Density-matrix conditions for the anion of pentalene in the Pariser–Parr–Pople model

The neutral parent is C₈H₆, with the SMILES C1=CC2=CC=CC2=C1. Its eight carbons, numbered in that order, have one π orbital each, and the nine bonds are 1–2–…–8, 1–8 and 3–7. The Hamiltonian is H = −Σ tᵢⱼhᵢⱼ + U Σ nᵢ↑nᵢ↓ + Σ Vᵢⱼ(nᵢ − 1)(nⱼ − 1), where hᵢⱼ = Σσ (c†ᵢσ cⱼσ + h.c.) hops along a bond. The hopping tᵢⱼ is 2.2 eV on 3–7, and 2.4 eV on the other bonds, with U = 8 eV. The geometry is idealized as flat, with bonds of 1.4 Å and regular rings. The last sum has each pair of atoms once. At r Å apart, Vᵢⱼ is the screened form U/(2√(1 + 0.6117r²)) rounded to 0.01 eV, which at the shortest distances gives 2.70 eV at 1.40 Å, 1.97 eV at 2.265 Å and 1.73 eV at 2.66 Å.

We bound E₀, the lowest energy of this finite lattice model with nine π electrons and any spin, by minimizing ⟨H⟩ under conditions that every two-electron density matrix obeys. The dual solutions are verified in interval arithmetic.

Bounds are rounded outwards (lower ones down, upper ones up). Gaps, gains and their percentages come from the printed numbers.

The Hückel levels are −5.535, −3.394, −2.468, −1.045, 0, 3.394, 4.380 and 4.668 eV, so nine free electrons leave an open shell, with one in the orbital at 0 eV. The best determinant found gives E₀ ≤ −9.235 eV and a Lanczos vector of spin 1/2 over 3920 determinants gives E₀ ≤ −10.451 eV, a correlation energy of 1.216 eV.

Averaged over spin rotations and the four permutations of the atoms that preserve H, the one- and two-electron density matrices have 319 distinct entries, which fix ⟨H⟩ and are tied by ⟨Σnᵢ⟩ = 9 and ⟨c†c(Σnᵢ − 9)⟩ = 0. Condition D asks for ⟨A†A⟩ ≥ 0 for every combination A of products cc, which gives blocks of 36 singlet and 28 triplet pairs. Alone, it lets all 36 electron pairs take the ground state of two electrons with the one-body terms divided by 8, after the products of charges are expanded. That energy is at least −3.0442 eV for a singlet and −3.0128 eV for a triplet, so E₀ ≥ 56.62 + 36×(−3.0442) = −52.9712 eV. This puts 5.97 electrons in one orbital.

Q does the same for c†c†, and G for c†c less a constant, with 64 charge and 64 spin operators. T1 and T2 ask for ⟨A†A + AA†⟩ ≥ 0 with A made of ccc or of c†cc, in which three-electron terms cancel; T2 has 512 spin-½ and 224 spin-3/2 operators. Symmetry splits the blocks further.

conditions | largest block | seconds | E₀ ≥ | gap/correlation energy
DQ | 13 | 0.3 | −12.496 | 168%
DG | 18 | 0.7 | −11.337 | 73%
DQG | 18 | 0.8 | −11.032 | 48%
DQG + T1 | 43 | 2.4 | −10.686 | 19%
DQG + T2 terms within a bond | 18 | 0.9 | −11.032 | 48%
DQG + T2 terms on any two atoms | 48 | 1.5 | −10.948 | 41%
DQG + T1 + T2 | 132 | 16 | −10.595 | 12%
DQG at Sᶻ = ½, without the spin average | 35 | 7.5 | −10.766 | 26%

The optima found violate the missing conditions by these lowest eigenvalues, for A with a unit vector of coefficients over distinct products of spin orbitals.

optimum | Q (singlet, triplet) | G (charge, spin) | T1 (spin ½, 3/2) | T2 (spin ½, 3/2)
D | −3.3, −3.3 | −14, −21 | −3.5, −3.5 | −21, −21
DQ | imposed | −0.26, −0.15 | −0.10, −0.063 | −0.30, −0.21
DG | −0.11, −0.017 | imposed | −0.12, −0.031 | −0.14, −0.036
DQG | imposed | imposed | −0.024, −0.021 | −0.027, −0.024
DQG + T1 | imposed | imposed | imposed | −0.0093, −0.012

A most violated T2 operator at the DQG optimum has 0.4%, 41.0% and 58.6% of its weight on one, two and three atoms. Of the 0.437 eV that T1 and T2 gain together, T1 alone brings 79% and T2 within bonds 0%. Taking one block out of DQG lowers its unrounded bound (in eV) by 0.704 for G's charge block, 0.503 for G's spin block, 0.255 for Q's singlets, 0.099 for D's singlets, 0.012 for Q's triplets and 0.002 for D's triplets. Some of the uncertified optimal moments compare with the symmetry-averaged trial state's as follows.

moment | DQ | DQG | all five | trial state
⟨n₁⟩ | 1.155 | 1.151 | 1.155 | 1.158
⟨n₂⟩ | 1.097 | 1.097 | 1.088 | 1.082
⟨n₃⟩ | 1.152 | 1.155 | 1.170 | 1.178
⟨n₁↑n₁↓⟩ | 0.219 | 0.246 | 0.259 | 0.267
⟨n₂↑n₂↓⟩ | 0.167 | 0.196 | 0.205 | 0.207
⟨n₃↑n₃↓⟩ | 0.218 | 0.255 | 0.285 | 0.299
⟨h₁₂⟩ | 1.188 | 1.183 | 1.198 | 1.210
⟨h₂₃⟩ | 0.994 | 0.996 | 1.004 | 1.003
⟨h₃₇⟩ | 1.001 | 0.973 | 1.000 | 1.023
⟨S₁·S₂⟩ | −0.351 | −0.256 | −0.238 | −0.234
⟨S₂·S₃⟩ | −0.264 | −0.179 | −0.157 | −0.146
⟨S₃·S₇⟩ | −0.249 | −0.149 | −0.139 | −0.138
natural occupation 4 | 1.911 | 1.865 | 1.914 | 1.939
natural occupation 5 | 1.044 | 1.091 | 1.036 | 1.004
natural occupation 6 | 0.089 | 0.094 | 0.088 | 0.080

As the electron number N varies, the first three rungs give these lower bounds.

N | best determinant | trial spin | E₀ ≤ | DQ | DG | DQG | last gap/correlation energy
6 | −14.927 | 0 | −16.335 | −18.329 | −16.771 | −16.668 | 24%
7 | −16.032 | 1/2 | −17.436 | −19.753 | −18.218 | −18.073 | 45%
8 | −14.204 | 0 | −15.465 | −17.834 | −16.328 | −16.096 | 50%
9 | −9.235 | 1/2 | −10.451 | −12.496 | −11.337 | −11.032 | 48%
10 | −1.149 | 0 | −2.330 | −3.808 | −3.099 | −2.507 | 15%